Ground-state bootstrap of a soft mode with two components

On the whole of ℝ², with ħ = 1, H = ½(p_x² + p_y²) + V and
  V = −3(x² + y²) + (x² + y²)² − (x + y) − 0.25(x³ − 3xy²).
Bound the ground energy E₀ on both sides.

Bounds, including derived ones, are rounded outwards (lower ones down, upper ones up). Widths and growth factors come from the printed numbers, and keep two significant digits.

Expanded, V = x⁴ + 2x²y² + y⁴ − 0.25x³ + 0.75xy² − 3x² − 3y² − x − y. The partial derivatives of V are
  V_x = 4x³ + 4xy² − 0.75x² + 0.75y² − 6x − 1
  V_y = 4x²y + 4y³ + 1.5xy − 6y − 1
Stationarity, ⟨[H, O]⟩ = 0, gives
  O = xp_x: ⟨p_x²⟩ = 4⟨x⁴⟩ + 4⟨x²y²⟩ − 0.75⟨x³⟩ + 0.75⟨xy²⟩ − 6⟨x²⟩ − ⟨x⟩
  O = yp_y: ⟨p_y²⟩ = 4⟨x²y²⟩ + 4⟨y⁴⟩ + 1.5⟨xy²⟩ − 6⟨y²⟩ − ⟨y⟩
  O = p_x: 4⟨x³⟩ + 4⟨xy²⟩ − 0.75⟨x²⟩ + 0.75⟨y²⟩ − 6⟨x⟩ − 1 = 0
  O = p_y: 4⟨x²y⟩ + 4⟨y³⟩ + 1.5⟨xy⟩ − 6⟨y⟩ − 1 = 0
So E₀ = ⟨ε⟩, with ε = 3x⁴ + 6x²y² + 3y⁴ − 0.625x³ + 1.875xy² − 6x² − 6y² − 1.5x − 1.5y.

Every state has ⟨O†O⟩ ≥ 0, and the ground state also has ⟨O†[H, O]⟩ ≥ 0, as O cannot lower its energy. For O = ∂_x + W, with a polynomial W, these are ⟨P⟩ ≥ 0 and ⟨N⟩ ≥ 0, where
  P = xV_x + W² − W_x, N = ½V_xx − 2WV_x + 0.5|∇W|², and likewise in the other variables.

From below:
  O = ∂_x − 1.5 + 0.6x − 0.2y + 0.5x² − 0.1xy + y²: P₁ = 4.25x⁴ − 0.1x³y + 5.01x²y² − 0.2xy³ + y⁴ − 0.15x³ − 0.32x²y + 1.99xy² − 0.4y³ − 7.14x² + 0.06xy − 2.96y² − 3.8x + 0.7y + 1.65
  O = ∂_y − 1.6 + 0.8y + 0.8x² + 0.4xy + 0.7y²: P₂ = 0.64x⁴ + 0.64x³y + 5.28x²y² + 0.56xy³ + 4.49y⁴ + 1.28x²y + 2.14xy² + 1.12y³ − 2.56x² − 1.28xy − 7.6y² − 0.4x − 4.96y + 1.76
  ε − 0.5P₁ − 0.5P₂ = 0.555x⁴ − 0.27x³y + 0.855x²y² − 0.18xy³ + 0.255y⁴ − 0.55x³ − 0.48x²y − 0.19xy² − 0.36y³ − 1.15x² + 0.61xy − 0.72y² + 0.6x + 0.63y − 1.705
This equals −2.54 + vᵀGv, where the positive pivots of G's Gaussian elimination show that it is a sum of squares:
  v = (y², xy, x², y, x, 1), G = [0.255, −0.09, 0.35, −0.18, −0.16, −0.44; −0.09, 0.155, −0.135, 0.065, 0.025, 0.18; 0.35, −0.135, 0.555, −0.265, −0.275, −0.66; −0.18, 0.065, −0.265, 0.16, 0.125, 0.315; −0.16, 0.025, −0.275, 0.125, 0.17, 0.3; −0.44, 0.18, −0.66, 0.315, 0.3, 0.835], pivots ≈ 0.26, 0.12, 0.074, 0.029, 0.015, 0.018
Hence E₀ ≥ −2.54.

Give weight 1 to x and y and weight 2 to each momentum. Both conditions, for all O up to a total weight, and stationarity, for products of two such O, form a semidefinite program in the moments. Its least and greatest ⟨H⟩ bound E₀, and its duals are checked exactly. The width between the bounds is relative to the zero-point energy, E₀ − min V ≈ 2.49.

constraints | free moments | lower | upper | width | seconds
⟨V⟩ with position moments only | 14 | −4.2561 | none | — | 0.01
weight 2, without ⟨O†[H, O]⟩ ≥ 0 | 11 | −2.45 | none | — | 0.02
weight 2 (8 operators) | 15 | −2.45 | 0.08 | 1.0 | 0.04
weight 3 (16 operators) | 33 | −1.788 | −1.22 | 0.23 | 0.09
weight 4 (30 operators) | 50 | −1.76212 | −1.734 | 0.011 | 0.4
weight 5 (50 operators) | 83 | −1.7614377 | −1.761388 | 2.0×10⁻⁵ | 2
weight 6 (80 operators) | 113 | −1.76143218 | −1.76143205 | 5.2×10⁻⁸ | 14

Trial states give E₀ ≤ −1.57 (Hartree product) and E₀ ≤ −1.76143213 (44 oscillator states a variable). The bootstrap's upper bound passes the first at weight 4.

With constraints left out at weight 5, each bound's distance from the opposite end of the best interval, [−1.76143218, −1.76143213], grows by the factor in brackets:

restriction | lower | upper
momenta appear in no product | −1.781 (×3500) | −0.38 (×31000)
no product of two momenta | −1.76164 (×37) | −1.750 (×260)
no O above weight 2 mixes variables | −1.788 (×4800) | −1.43 (×7500)
⟨O†O⟩ only without momenta | −1.76160 (×30) | −1.750 (×260)
no O of weight 5 acts on x | −1.76180 (×66) | −1.746 (×350)

The same constraints bound other means. The further columns are uncertified.

mean of | certified at weight 5 | a loose optimum at weight 2, without ⟨O†[H, O]⟩ ≥ 0 | Hartree product state
x | [0.79929, 0.79937] | 0.34 | 0.97
y | [0.48884, 0.48891] | 0.48 | 0.30
x² | [0.99927, 0.99936] | 1.03 | 1.18
y² | [0.56252, 0.56257] | 0.76 | 0.35
xy | [0.26207, 0.26212] | −0.24 | 0.29
x⁴ | [1.78011, 1.78027] | 1.63 | 2.14
p_x² | [1.06465, 1.06483] | 0.46 | 1.28

The covariance of x and y is in [−0.12875, −0.12860], so they are anticorrelated. The variance of x is at least 0.36, so the dipole sum rule makes its polarizability at least 4 × 0.36² ≥ 0.518. The harmonic approximation min V + ½Σω, with min V ≈ −4.256 and ω ≈ 1.83, 3.94, gives −1.371, which is provably too high.